The octupole polarizability of a harmonic well with a Lorentzian bump, in two dimensions

One particle moves in the 2D continuum with H = −½∇² + V and V = r²/2 + 6/(r² + 2). The positive function ψ = (1 + r²/2) exp(−r²/2) solves Hψ = Eψ with E = 3, and so is the ground state. For W = r³ cos 3φ, bound α = 2⟨Wψ|(H − E)⁻¹|Wψ⟩/⟨ψ|ψ⟩ from both sides, using only averages in ψ. Bounds are rounded outwards. Widths are taken from the printed bounds; other table entries, intermediate steps and diagnostics use unrounded values.

As an exception, percentages come from the printed numbers.

The density ψ² has ⟨r⁴⟩ = 28/5, ⟨r⁶⟩ = 24 and ⟨r⁸⟩ = 648/5. With u = rψ′/ψ, ⟨u²r⁴⟩ = 72, ⟨u²r⁶⟩ = 504 and ⟨u²r⁸⟩ = 4032, and by parts ⟨2urᵏ⟩ = −(k + 2)⟨rᵏ⟩. The angular factor Y = cos 3φ has mean square 1/2, and −r²∇²Y = 9Y.

For a trial response Fψ, the energy above E is ½⟨|∇F|²⟩, so Hylleraas's principle reads α ≥ ⟨4FW − |∇F|²⟩. With F = f(r)Y this is (1/2)⟨4fr³ − f′² − 9f²/r²⟩. The best multiple of r³ gives Kirkwood's α ≥ (1/2)×48²/(504/5) = 80/7 ≈ 11.42. Adding r⁵ gives the matrix [504/5, 576; 576, 22032/5] and source v = (48, 1296/5), so f = 150r³/271 − 11r⁵/813 and α ≥ (1/2)×(31248/1355) = 15624/1355 ≈ 11.530.

From above, take any flow J that carries the induced charge, −∇·(ψ²J) = 2ψ²W. Then ⟨4FW − |∇F|²⟩ = ⟨|J|² − |J − ∇F|²⟩, so α ≤ ⟨|J|²⟩ (Thomson's principle), with no need for a gap. For J = aY r̂ + br∇Y, any a(r) fixes 9b = 2r⁴ + ra′ + (1 + 2u)a, and α ≤ (1/2)⟨a² + 9b²⟩. A purely angular flow gives α ≤ (2/9)⟨r⁸⟩ = 144/5 = 28.8. For a = cr², the bound is (1/18)[2592/5 − 2×240c + Bc²], with B = 4×72 − 18×(28/5) = 936/5. At c = 50/39 it is α ≤ 6848/585 ≈ 11.71. Two terms have B = [936/5, 1056; 1056, 37872/5] and the source 5v, so a = 9750r²/6571 − 235r⁴/6571 and α ≤ 380824/32855 ≈ 11.592.

With n terms on each side (powers 3, 5, 7, 9, … in f, and one lower in a):
n | ms | α ≥ | α ≤ | width/α
1 | 2 | 11.42 | 11.71 | 2.5%
2 | 6 | 11.530 | 11.592 | 0.54%
3 | 9 | 11.548 | 11.566 | 0.16%
4 | 19 | 11.5519 | 11.5576 | 0.049%
6 | 41 | 11.55336 | 11.55419 | 0.0072%
8 | 78 | 11.55352 | 11.55368 | 0.0014%
12 | 200 | 11.5535468 | 11.5535555 | 7.5×10⁻⁵%

Before rounding, the width is exactly ⟨|J − ∇F|²⟩. The flow accounts for 54% of it at n = 1 and 62% at n = 2. Kirkwood's value, 80/7, is 1.1% too low. Read backwards with the last row, Unsöld's α ≤ 2⟨W²⟩/Δ limits the gap Δ from E to this channel's spectrum to at most 2.078.